Raising a lower bound with T1 and T2 operators, a few at a time: two V–H σ bonds of VH₄⁺

VH₄⁺, tetrahedral at the metal. Bond lengths in Å: V–H2, V–H5 1.68. We keep 4 electrons in 4 atom-centred combinations of RHF/def2-SVP orbitals, and freeze the other 22. They are 1 = sd(V→H2), 2 = s(H2), 3 = sd(V→H5), 4 = s(H5).

Let a_p and b_p remove an up and a down electron from orbital p, and E_pq = a_p†a_q + b_p†b_q. Then H = Σ h_pq E_pq + ½ Σ (pq|rs) (E_pq E_rs − δ_qr E_ps) is defined by these rounded integrals, with h_pq = h_qp and (pq|rs) = (qp|rs) = (rs|pq). Any others are set to zero. That can drop small repulsion integrals, apart from their mean field, which we add to h. With that and the rounding, this H is only a model of the active space. Energies are in millihartree.
h11 = −1770, h22 = −1611, h33 = −1770, h44 = −1611, h12 = −183, h13 = 179, h14 = −75, h23 = −75, h24 = 21, h34 = −183
(11|11) = 561, (11|22) = 322, (11|33) = 515, (11|44) = 285, (22|22) = 694, (22|33) = 285, (22|44) = 199, (33|33) = 561, (33|44) = 322, (44|44) = 694
(12|12) = 13, (13|13) = 36, (14|14) = 3, (23|23) = 3, (34|34) = 13
(11|13) = −80, (11|14) = 21, (11|23) = 16, (11|24) = −3, (11|34) = −3, (22|12) = 32, (22|13) = −18, (22|14) = 2, (22|23) = −3, (22|24) = 7, (22|34) = −6, (33|12) = −3, (33|13) = −80, (33|14) = 16, (33|23) = 21, (33|24) = −3, (44|12) = −6, (44|13) = −18, (44|14) = −3, (44|23) = 2, (44|24) = 7, (44|34) = 32
(12|13) = 2, (12|34) = −2, (13|14) = −5, (13|23) = −5, (13|34) = 2

E₀ is the lowest energy of this finite-basis H for 4 electrons with total spin 0. ⟨H⟩ is linear in the moments γ_pq = ⟨E_pq⟩ and Γ(pq|rs) = ⟨E_pq E_rs⟩ − δ_qr γ_ps, the spin-free one- and two-electron reduced density matrices (RDMs). As H is real, we can take the state to be real, with γ_pq = γ_qp and Γ(pq|rs) = Γ(rs|pq) = Γ(qp|sr). Minimizing ⟨H⟩ over all values of the moments that meet a chosen set of necessary conditions is a semidefinite program, and gives a lower bound (the variational 2-RDM method, or bootstrap).

Our operators are the excitations E_pq, the triplet excitations M_pq = √6 b_p†a_q, the singlet pairs S_pq = b_q a_p + b_p a_q, the triplet pairs T_pq = √6 a_q a_p, the hole pairs S† and T†, and c_p = √2 a_p and c†. The square roots only clear fractions. Averaging a state over all directions of its spin leaves γ and Γ unchanged, so we always do so, for trial states too. Then γ and Γ determine the averages of our operators' products, through ⟨a_p†a_q⟩ = γ_pq/2, ⟨a_p†b_r†b_s a_q⟩ = [2Γ(pq|rs) + Γ(ps|rq)]/6 and ⟨a_p†a_r†a_s a_q⟩ = [Γ(pq|rs) − Γ(ps|rq)]/6, and the same with a and b exchanged.

The N-representability conditions that we impose are:
- Sum rules, two for the number of electrons and one for the total spin: Σ γ_pp = 4, Σ_r Γ(pq|rr) = 3γ_pq and Σ_r Γ(pr|rq) = 0.
- The square O†O has ⟨O†O⟩ ≥ 0 for every real combination O of the operators in a chosen basis, so that their moment matrix ⟨A†B⟩ is positive semidefinite. It has a block for each type of operator, and the constant 1 counts as type E. Complete blocks give the P (S, T), Q (S†, T†) and G (E, M) conditions.

For a cubic operator O, the three-body terms cancel in the anticommutator {O†, O} = O†O + OO†, which we take as its square. So ⟨{O†, O}⟩ ≥ 0 is one more condition on the same moments (Erdahl). Cubic operators in the basis get blocks of their own, with entries ⟨{A†, B}⟩. The blocks Ec and Ma hold the products E_pq c_r (spin 1/2) and M_pq a_r (spin 3/2), and if complete they give the T2 condition. Sc and Ta hold S_pq c_r (spin 1/2) and T_pq a_r (spin 3/2), and give T1. Not all are independent, as S_pq c_r + S_qr c_p + S_rp c_q = 0. As in the T2′ condition, block Ec can also take linear operators L′ and L″, through ⟨(O + L′)†(O + L′) + (O + L″)(O + L″)†⟩ ≥ 0.

This H is small enough to diagonalize, so we do that first. To make a trial state, we take the main kets of the exact lowest state, and optimize and round their amplitudes. This trial state, which we don't normalize, gives an upper bound. In its kets, pq creates the singlet pair a_p†b_q† + a_q†b_p†, and pp creates a_p†b_p†.
ψ = 200|12 34⟩ + 131|12 44⟩ + 131|22 34⟩ + 119|11 34⟩ + 119|12 33⟩ + 94|11 44⟩ + 94|22 33⟩ + 71|22 44⟩ + 65|11 33⟩ − 37|14 22⟩ − 37|23 44⟩ + 24|11 24⟩ + 24|24 33⟩ + 16|13 24⟩ − 8|13 22⟩ − 8|13 44⟩ − 7|11 22⟩ − 7|33 44⟩ − 2|11 23⟩ − 2|14 33⟩
Its energy is U ≈ −5304.329, and its correlation energy, counted from the determinant of its most occupied natural orbitals, is 74. The orbitals hold 0.97, 1.03, 0.97 and 1.03 electrons. By the gap we mean U minus the lower bound, and by a gain or loss a rise or fall of the lower bound. We also use E₀ to judge our progress and decide when to stop.

We start with every linear and quadratic operator in the basis. The bound is then −5305.768.

At each step we look for single operators or small groups that would rule out the current minimizer, and shortlist them, mainly by cheap estimates that use ψ. We try each candidate by solving again, and keep the one that raises the bound most per operator. Those that we show or work through are picked afterwards: the winner, and a sample that favours large gains and violations. Choices are made before rounding, and ties or very near ties are broken arbitrarily. Gains, losses and computed bounds follow from the rounded gaps, so a very small gain or loss shows as zero. Moments, matrix entries, weights and other diagnostics are each rounded from unrounded values, so they can disagree in the last digits, or show as zero when small. Numbers are computed in floating point unless they are called proved. Proved bounds are rounded outwards, and the windows between them come from the printed numbers, as do percentages. By the minimizer we mean the optimal moments, taken near their analytic centre if they aren't unique.

The dual solution is a certificate: it writes ⟨H⟩ as the bound plus nonnegative terms, such as weighted squares. A term's slack is its value in ψ, so the slacks add up to the gap and show where the bound, or ψ, falls short. In a tight certificate, an operator's square can therefore have a large weight only if the operator nearly annihilates ψ. A certificate's split into squares isn't unique, so squares that we quote in different places can come from different splits. If a square averages to −v at the minimizer, forcing it up to zero should raise the bound by about kv²/2, where k is its stiffness. A new operator often gains more than that, since it allows other squares too. One extra solve gives the stiffness of every square: 1/k = gᵀ(∇²Φ)⁻¹g, where g is the gradient of that average with respect to the independent moments, and Φ = −μ Σ log det is the interior-point solver's barrier, summed over the blocks and scalar inequalities, at the central path's point with μ = gap/200.

Step 1. The gap is 1.439. We try 10 candidates, and show 7.
Terms with most slack, taking at most one from each block: the square of E11 + E33 + 0.31 E21 − 2.04 + … with weight 166 has 0.35; the square of M33 + 0.67 M44 + 0.33 M22 + 0.28 M12 + … with weight 38 has 0.24.
add | lowest eigenvector of the enlarged matrix | eigenvalue −v | eigenvector's square in ψ | k | kv²/2 | gain
M11a2, M21a3, M21a4, M32a3, M33a4 | 0.9 M11a2 + 0.4 M33a4 + 0.1 M21a3 + 0.1 M21a4 + … | −0.010 | 0.0046 | 4700 | 0.24 | 0.249
M11a2, M22a3, M31a4, M32a3 | 0.9 M11a2 − 0.3 M31a4 + 0.3 M32a3 + 0.06 M22a3 | −0.0060 | 0.018 | 1600 | 0.029 | 0.031
S11c3, S22c3, S24c3, S33c1, S44c1 | 0.6 S44c1 − 0.5 S33c1 − 0.4 S11c3 + 0.4 S24c3 + … | −0.018 | 0.0029 | 2700 | 0.44 | 0.441
S11c3, S24c3, S33c1, S44c1 | 0.7 S44c1 + 0.5 S24c3 − 0.5 S33c1 − 0.1 S11c3 | −0.011 | 0.0086 | 2800 | 0.17 | 0.178
S11c4, S13c4, S14c3, S24c1, S33c2 | 0.9 S13c4 − 0.4 S14c3 + 0.3 S33c2 − 0.1 S24c1 + … | −0.014 | 0.0093 | 2000 | 0.20 | 0.215
S11c4, S13c4, S14c3, S33c2 | 0.9 S13c4 − 0.3 S14c3 + 0.3 S33c2 − 0.08 S11c4 | −0.0062 | 0.019 | 1400 | 0.027 | 0.027
S24c3, S33c1, S44c1 | 0.7 S44c1 + 0.6 S24c3 − 0.4 S33c1 | −0.0022 | 0.017 | 2300 | 0.006 | 0.006
We keep S11c3, S22c3, S24c3, S33c1 and S44c1. To see why S11c3 and S22c3 go together, note that (S11c3)†|22 34⟩ = (S22c3)†|11 34⟩. These kets have amplitudes 131 and 119 in ψ, so they cancel in the adjoint of S11c3 − 1.1 S22c3. Its square averages to 0.12 in ψ, against 1.1 for S11c3 alone. The new certificate has S22c3 in the square of S44c1 − 0.83 S33c1 − 0.55 S11c3 + 0.38 S22c3 + …, with weight 17.

Step 2. The gap is 0.998. We try 24 candidates, and show 5.
Slack in each block or other part of the certificate, leaving out any that rounds to zero: E 0.34, M 0.34, S 0.15, S† 0.08, T 0.01, T† 0.01, Sc 0.07.
Terms with most slack: the square of M33 + 0.7 M43 − 0.53 M34 + 0.26 M22 + … with weight 53 has 0.25; the square of E11 + 0.82 E33 + 0.46 E44 − 2.32 + … with weight 217 has 0.19.
The minimizer has Γ(12|34) = 0.729 (0.742 in ψ; coefficient −4 in ⟨H⟩, counting every term with this moment) and Γ(11|33) = 0.895 (0.903 in ψ). For A = S22c3, B = S11c3, C = S24c1 and D = S33c1,
⟨{A†, A}⟩ = 8 − 8γ22 − 4γ33 + 4Γ(22|22) + 4Γ(22|33) = 1.2831
⟨{A†, B}⟩ = 4Γ(12|12) = 1.1299, ⟨{B†, B}⟩ = 8 − 8γ11 − 4γ33 + 4Γ(11|11) + 4Γ(11|33) = 1.056
⟨{A†, C}⟩ = 2Γ(13|42) = −0.8261, ⟨{B†, C}⟩ = −2Γ(12|34) − 2Γ(14|32) = −0.6780, ⟨{C†, C}⟩ = 4 − 2γ11 − 2γ22 − 2γ44 + Γ(11|22) + Γ(11|44) + 2Γ(22|44) + 2Γ(24|42) = 0.588
⟨{A†, D}⟩ = −4Γ(12|32) = −0.117, ⟨{B†, D}⟩ = 4γ13 − 4Γ(11|13) − 4Γ(13|33) = −0.260, ⟨{C†, D}⟩ = 4Γ(23|43) = 0.116, ⟨{D†, D}⟩ = 8 − 4γ11 − 8γ33 + 4Γ(11|33) + 4Γ(33|33) = 1.06
So O = A − 0.7B + 0.6C − 0.1D has ⟨{O†, O}⟩ = −0.0078, against 0.013 in ψ.
Adding S24c1 would give the enlarged matrix the lowest eigenvalue −0.010, whose eigenvector's square has stiffness 2400, which suggests a gain of 0.12. It gains 0.147.
Other candidates:
add | eigenvector | −v | in ψ | k | kv²/2 | gain
S11c2 | 0.6 S44c1 + 0.5 S24c3 + 0.4 S11c2 − 0.3 S33c1 + … | −0.0013 | 0.0078 | 2100 | 0.002 | 0.002
S12c4 | 0.7 S22c3 − 0.6 S11c3 − 0.2 S24c3 − 0.2 S12c4 + … | −0.0034 | 0.0086 | 2600 | 0.015 | 0.020
S22c4 | 0.7 S44c1 − 0.5 S33c1 + 0.4 S24c3 − 0.04 S22c4 + … | −0.00092 | 0.0030 | 37000 | 0.016 | 0.024
S33c4 | 0.6 S44c1 − 0.5 S33c1 − 0.4 S33c4 − 0.3 S11c3 + … | −0.0068 | 0.0037 | 1800 | 0.042 | 0.088
We keep S24c1, which takes three electrons from sd(V→H2), s(H2) and s(H5). The new certificate has S24c1 in the square of S22c3 − 0.8 S11c3 + 0.52 S24c1 + 0.19 S44c1 + …, with weight 12, and its cross terms with S24c1 supply 10 of the coefficient 14 of Γ(24|44) in ⟨H⟩.

Step 3. The gap is 0.851. We try 23 candidates, and show 6.
add | eigenvector | −v | in ψ | k | kv²/2 | gain
S11c2 | 0.7 S22c3 − 0.4 S11c2 − 0.4 S11c3 + 0.3 S24c1 + … | −0.0078 | 0.0022 | 2200 | 0.067 | 0.094
S22c1 | 0.7 S44c1 − 0.5 S33c1 + 0.4 S24c3 − 0.2 S22c1 + … | −0.0012 | 0.0027 | 6600 | 0.005 | 0.008
S22c4 | 0.7 S44c1 + 0.5 S24c3 − 0.5 S33c1 − 0.04 S22c4 + … | −0.00076 | 0.0032 | 40000 | 0.012 | 0.013
S33c4 | 0.7 S44c1 − 0.4 S33c4 − 0.4 S33c1 + 0.3 S24c3 + … | −0.0078 | 0.0022 | 2200 | 0.067 | 0.094
S44c2 | 0.7 S22c3 + 0.5 S24c1 − 0.5 S11c3 − 0.04 S44c2 + … | −0.00076 | 0.0032 | 40000 | 0.012 | 0.013
S44c3 | 0.7 S22c3 − 0.5 S11c3 + 0.4 S24c1 − 0.2 S44c3 + … | −0.0012 | 0.0027 | 6600 | 0.005 | 0.008
We keep S11c2, which takes three electrons from sd(V→H2) and s(H2). The new certificate has S11c2 in the square of S22c3 − 0.64 S11c3 + 0.55 S24c1 − 0.39 S11c2 + …, with weight 11, and its cross terms with S11c2 supply 22 of the coefficient 32 of Γ(11|23) in ⟨H⟩.

Step 4. The gap is 0.757. We try 22 candidates, and show 7.
add | eigenvector | −v | in ψ | k | kv²/2 | gain
S11c4 | 0.7 S22c3 − 0.4 S11c3 − 0.4 S11c2 − 0.06 S11c4 + … | −0.0020 | 0.0010 | 10000 | 0.020 | 0.031
S13c2 | 0.7 S22c3 − 0.4 S11c3 + 0.4 S24c1 + 0.05 S13c2 + … | −0.00075 | 0.0012 | 27000 | 0.008 | 0.012
S13c2, S23c1, S44c2 | 0.6 S13c2 − 0.5 S23c1 + 0.4 S44c1 − 0.4 S33c1 + … | −0.014 | 0.0009 | 1200 | 0.12 | 0.164
S13c4 | 0.6 S44c1 + 0.5 S24c3 − 0.4 S33c1 − 0.04 S13c4 + … | −0.00067 | 0.0025 | 32000 | 0.007 | 0.010
S22c4 | 0.6 S22c3 − 0.5 S11c3 − 0.4 S11c2 − 0.09 S22c4 + … | −0.0030 | 0.0017 | 5200 | 0.023 | 0.048
S33c4 | 0.6 S44c1 − 0.5 S33c4 − 0.4 S33c1 + 0.3 S24c3 + … | −0.010 | 0.0024 | 1800 | 0.090 | 0.120
S34c1 | 0.6 S44c1 + 0.4 S24c3 − 0.4 S22c3 + 0.021 S34c1 + … | −0.00063 | 0.0026 | 33000 | 0.007 | 0.009
We keep S33c4, which takes three electrons from sd(V→H5) and s(H5). The new certificate has S33c4 in the square of S44c1 − 0.68 S33c1 + 0.54 S24c3 − 0.32 S33c4 + …, with weight 13, and its cross terms with S33c4 supply 23 of the coefficient 32 of Γ(14|33) in ⟨H⟩.

Step 5. The gap is 0.637. We try 23 candidates, and show 8.
Slack by part: E 0.17, M 0.24, S 0.04, S† 0.11, T 0.01, Sc 0.07.
Terms with most slack: the square of M33 + 0.62 M22 − 0.49 M21 + 0.49 M43 + … with weight 49 has 0.15; the square of E11 + E33 + 0.35 E21 − 2.07 + … with weight 93 has 0.10; the square of S13† − 0.94 S22† − 0.94 S44† − 0.9 S12† + … with weight 9.3 has 0.08.
add | eigenvector | −v | in ψ | k | kv²/2 | gain
S11c4 | 0.5 S44c1 − 0.5 S11c3 + 0.5 S22c3 − 0.07 S11c4 + … | −0.0016 | 0.0024 | 7500 | 0.010 | 0.020
S11c4, S13c4, S14c3 | 0.6 S13c4 − 0.5 S14c3 − 0.4 S33c4 + 0.3 S22c3 + … | −0.013 | 0.0011 | 1000 | 0.085 | 0.160
S11c4, S13c4, S14c3, S23c1 | 0.6 S13c4 − 0.5 S14c3 + 0.3 S22c3 − 0.3 S11c3 + … | −0.015 | 0.0003 | 900 | 0.10 | 0.219
S13c2, S23c1, S33c2 | 0.6 S13c2 − 0.5 S23c1 − 0.4 S11c2 + 0.3 S44c1 + … | −0.013 | 0.0011 | 1000 | 0.085 | 0.160
S22c4 | 0.6 S22c3 − 0.5 S11c3 − 0.4 S11c2 − 0.07 S22c4 + … | −0.0015 | 0.0014 | 6900 | 0.008 | 0.018
S23c4 | 0.7 S22c3 − 0.5 S11c3 − 0.3 S11c2 + 0.09 S23c4 + … | −0.00064 | 0.00073 | 21000 | 0.004 | 0.009
S33c2 | 0.5 S22c3 − 0.5 S33c1 + 0.5 S44c1 − 0.07 S33c2 + … | −0.0016 | 0.0024 | 7500 | 0.010 | 0.020
S44c2 | 0.6 S44c1 − 0.5 S33c1 − 0.4 S33c4 − 0.07 S44c2 + … | −0.0015 | 0.0014 | 6900 | 0.008 | 0.018
We keep S11c4, S13c4, S14c3 and S23c1. The new certificate has S11c4 in the square of S13c4 − 0.82 S14c3 − 0.59 S33c4 − 0.31 S11c4 − 0.22 S24c1 + …, with weight 13, and its cross terms with S11c4 supply −3.6 of the coefficient −12 of Γ(12|44) in ⟨H⟩.

Step 6. The gap is 0.418. We try 13 candidates, and show 8.
Slack by part: E 0.164, M 0.102, S 0.029, S† 0.064, Sc 0.059.
add | eigenvector | −v | in ψ | k | kv²/2 | gain
S12c3 | 0.6 S23c1 − 0.3 S11c3 + 0.3 S22c3 + 0.3 S12c3 + … | −0.0037 | 0.00015 | 8800 | 0.060 | 0.077
S12c4 | 0.5 S22c3 − 0.4 S13c4 − 0.4 S24c1 − 0.3 S12c4 + … | −0.0038 | 0.00033 | 11000 | 0.079 | 0.085
S13c2 | 0.5 S13c2 − 0.4 S23c1 − 0.3 S22c3 + 0.3 S11c3 + … | −0.0059 | 0.00021 | 3800 | 0.066 | 0.077
S14c2 | 0.5 S22c3 − 0.5 S13c4 + 0.4 S14c2 − 0.4 S11c3 + … | −0.0047 | 0.00028 | 6600 | 0.073 | 0.085
S22c1 | 0.6 S22c1 + 0.4 S11c3 − 0.3 S44c1 − 0.3 S22c3 + … | −0.0039 | 0.00036 | 1300 | 0.010 | 0.036
S33c2 | 0.4 S13c4 + 0.4 S33c4 − 0.4 S44c1 + 0.2 S33c2 + … | −0.0052 | 0.00026 | 3100 | 0.042 | 0.062
S44c2 | 0.4 S33c4 + 0.4 S13c4 − 0.4 S44c1 + 0.2 S44c2 + … | −0.0050 | 0.00019 | 4100 | 0.051 | 0.077
S44c3 | 0.7 S44c3 − 0.4 S13c4 + 0.3 S24c3 − 0.2 S22c3 + … | −0.0072 | 0.00027 | 2700 | 0.070 | 0.103
We keep S44c3, which takes three electrons from sd(V→H5) and s(H5).

Step 7. The gap is 0.315. We try 12 candidates, and show 7.
add | eigenvector | −v | in ψ | k | kv²/2 | gain
S12c3 | 0.6 S23c1 − 0.4 S11c3 + 0.3 S12c3 + 0.3 S22c3 + … | −0.0032 | 0.00005 | 8300 | 0.042 | 0.057
S12c4 | 0.5 S22c3 − 0.4 S11c3 − 0.4 S13c4 − 0.3 S12c4 + … | −0.0037 | 0.00030 | 13000 | 0.089 | 0.108
S13c2 | 0.5 S13c2 − 0.4 S23c1 + 0.4 S11c3 − 0.3 S22c3 + … | −0.0048 | 0.00004 | 3800 | 0.044 | 0.057
S14c2 | 0.4 S11c3 − 0.4 S22c3 + 0.4 S13c4 − 0.4 S14c2 + … | −0.0045 | 0.00023 | 8400 | 0.085 | 0.108
S23c4 | 0.5 S44c3 + 0.5 S23c4 + 0.4 S44c1 − 0.4 S24c3 + … | −0.0054 | 0.00032 | 4700 | 0.069 | 0.093
S34c2 | 0.5 S44c3 − 0.5 S24c3 + 0.4 S44c1 − 0.3 S34c2 + … | −0.0039 | 0.00030 | 9400 | 0.071 | 0.093
S44c2 | 0.6 S13c4 − 0.3 S44c1 + 0.3 S33c4 + 0.2 S44c2 + … | −0.0045 | 0.00007 | 5700 | 0.058 | 0.094
We keep S12c4, which takes three electrons from sd(V→H2), s(H2) and s(H5). Note that S22c3|22 33⟩ = S12c4|12 34⟩. These kets have amplitudes 94 and 200 in ψ, so they cancel in S22c3 − 0.47 S12c4. Its square averages to 0.23 in ψ, against 1.3 for S22c3 alone. The new certificate has S12c4 in the square of S13c4 − 0.92 S22c3 + 0.73 S11c3 + 0.55 S12c4 + …, with weight 14.

Step 8. The gap is 0.207. We try 8 candidates.
Terms with most slack: the square of E11 + 0.96 E33 − 0.75 E44 − 1.22 + … with weight 55 has 0.06; the square of S34† + 0.99 S44† + 0.63 S33† + 0.47 S12† + … with weight 35 has 0.035; the square of M21 − 0.84 M22 + 0.51 M43 − 0.47 M44 + … with weight 18 has 0.033.
add | eigenvector | −v | in ψ | k | kv²/2 | gain
S12c3 | 0.5 S23c1 + 0.4 S44c1 − 0.3 S11c3 + 0.3 S12c3 + … | −0.0030 | 0.00007 | 7100 | 0.032 | 0.053
S13c2 | 0.5 S13c2 + 0.4 S11c3 − 0.4 S44c1 − 0.3 S22c3 + … | −0.0044 | 0.00012 | 3300 | 0.032 | 0.053
S22c1 | 0.7 S22c1 + 0.4 S24c1 + 0.3 S11c2 − 0.3 S44c1 + … | −0.0026 | 0.00017 | 6800 | 0.023 | 0.044
S22c4 | 0.6 S13c4 − 0.4 S22c4 − 0.4 S14c3 − 0.3 S33c1 + … | −0.0013 | 0.00018 | 11000 | 0.009 | 0.013
S23c4 | 0.6 S44c3 + 0.5 S23c4 − 0.4 S24c3 + 0.3 S11c3 + … | −0.0053 | 0.00016 | 3800 | 0.053 | 0.060
S33c2 | 0.5 S44c3 − 0.4 S13c4 + 0.4 S24c1 − 0.2 S33c2 + … | −0.0023 | 0.00012 | 14000 | 0.037 | 0.057
S34c2 | 0.6 S44c3 − 0.5 S24c3 − 0.3 S34c2 − 0.3 S22c3 + … | −0.0037 | 0.00014 | 7900 | 0.054 | 0.060
S44c2 | 0.4 S33c4 + 0.4 S13c4 − 0.4 S22c3 + 0.2 S44c2 + … | −0.0020 | 0.00007 | 9700 | 0.019 | 0.032
We keep S23c4, which takes three electrons from s(H2), sd(V→H5) and s(H5).

Step 9. The gap is 0.147. We try 6 candidates.
add | eigenvector | −v | in ψ | k | kv²/2 | gain
S12c3 | 0.5 S44c1 + 0.5 S23c1 − 0.4 S33c1 + 0.4 S12c3 + … | −0.0024 | 0.00007 | 15000 | 0.043 | 0.047
S13c2 | 0.5 S44c1 − 0.5 S13c2 − 0.4 S33c4 − 0.3 S33c1 + … | −0.0034 | 0.00015 | 7000 | 0.040 | 0.047
S22c1 | 0.6 S22c1 + 0.4 S22c3 + 0.4 S33c4 + 0.4 S24c1 + … | −0.00067 | 0.00010 | 21000 | 0.005 | 0.010
S22c4 | 0.5 S24c3 − 0.5 S22c4 + 0.4 S33c4 + 0.4 S11c4 + … | −0.0011 | 0.00004 | 4700 | 0.003 | 0.005
S33c2 | 0.6 S44c3 − 0.4 S13c4 + 0.4 S24c1 − 0.2 S33c2 + … | −0.0022 | 0.00013 | 11000 | 0.027 | 0.043
S44c2 | 0.4 S33c4 + 0.4 S13c4 − 0.4 S22c3 + 0.2 S44c2 + … | −0.0024 | 0.00017 | 8100 | 0.023 | 0.037
We keep S12c3, which takes three electrons from sd(V→H2), s(H2) and sd(V→H5). Note that (S23c1)†|12 34⟩ = −0.5 (S12c3)†|12 34⟩ and (S23c1)†|13 24⟩ = −0.5 (S12c3)†|12 34⟩. In ψ, |12 34⟩ and |13 24⟩ have amplitudes 200 and 16, so they cancel in the adjoint of S23c1 + 0.54 S12c3. Its square averages to 0.023 in ψ, against 0.84 for S23c1 alone. The new certificate has S12c3 in the square of S44c3 + 0.84 S23c1 + 0.51 S44c1 + 0.5 S12c3 + …, with weight 25, and its cross terms with S12c3 supply 21 of the coefficient 36 of Γ(13|31) in ⟨H⟩.

In tables, O combines the new operators, and perhaps some already in the basis, so that its square has a negative average at the minimizer.

Steps 10 and 11, showing only what we keep:
step | gap | add | O | ⟨{O†, O}⟩ | in ψ | gain
10 | 0.100 | S22c1 | S22c1 + 0.68 S11c3 − 0.5 S22c3 + 0.113 S12c3 + 0.11 S33c1 + 0.1 S14c3 | −0.00011 | 0.00054 | 0.007
11 | 0.093 | S44c2 | (no short one found with round coefficients and a sizeable violation) | – | – | 0.013

With 18 operators added, the bound is −5304.409 and the gap is 0.080. We stop here, because little is left to gain in this way.

To judge what completing one block would gain, we can add up kv²/2 over the negative eigenvectors that it would have at the last minimizer:
block | lowest eigenvalue | Σ kv²/2 | gain
Ec | −0.0024 | 0.077 | 0.071
Ma | −0.00043 | 0.004 | 0.011
Sc | −0.00055 | 0.004 | 0.011
Ta | 0 | 0 | 0.000
Completing every cubic block would leave a gap of 0.009.

To see which of the first 10 choices still matter, we take each out of the final basis in turn:
operators | gain when added | loss if removed now
S11c3, S22c3, S24c3, S33c1, S44c1 | 0.441 | 0.606
S24c1 | 0.147 | 0.010
S11c2 | 0.094 | 0.006
S33c4 | 0.120 | 0.029
S11c4, S13c4, S14c3, S23c1 | 0.219 | 0.222
S44c3 | 0.103 | 0.019
S12c4 | 0.108 | 0.010
S23c4 | 0.060 | 0.016
S12c3 | 0.047 | 0.016
S22c1 | 0.007 | 0.016

The sum-of-squares certificate for the conditions that we chose, rounded to rational numbers and verified in exact arithmetic, proves E₀ ≥ −5304.409. These are some of its main squares:
weight | operator | slack
48 | S34 − 0.82 S33 − 0.67 S44 − 0.37 S13 + … | 0.007
48 | S23c1 + 0.64 S12c3 + 0.34 S13c4 + 0.2 S44c2 + … | 0.001
32 | S22c1 − 0.69 S44c3 + 0.46 S11c3 − 0.21 S22c3 + … | 0.001
27 | S44c1 − 0.88 S33c1 − 0.48 S11c3 + 0.4 S22c3 + … | 0.002
23 | S24c1 + 0.57 S24c3 + 0.49 S12c4 − 0.45 S23c4 + … | 0.0004
18 | S22c3 − 0.8 S11c3 − 0.45 S44c3 − 0.31 S33c1 + … | 0.002
Note that S24c1|12 34⟩ = −0.5 S12c4|12 34⟩ and S24c1|13 24⟩ = S12c4|12 34⟩. In ψ, |12 34⟩ and |13 24⟩ have amplitudes 200 and 16, so they cancel in S24c1 + 0.42 S12c4. Its square averages to 0.042 in ψ, against 0.61 for S24c1 alone.

With the trial state, we have proved −5304.409 ≤ E₀ ≤ −5304.328, a window of 0.081, or 0.11% of ψ's correlation energy. Our earlier diagonalization gave E₀ ≈ −5304.337, so the lower bound is off by 0.072 and the upper by 0.009.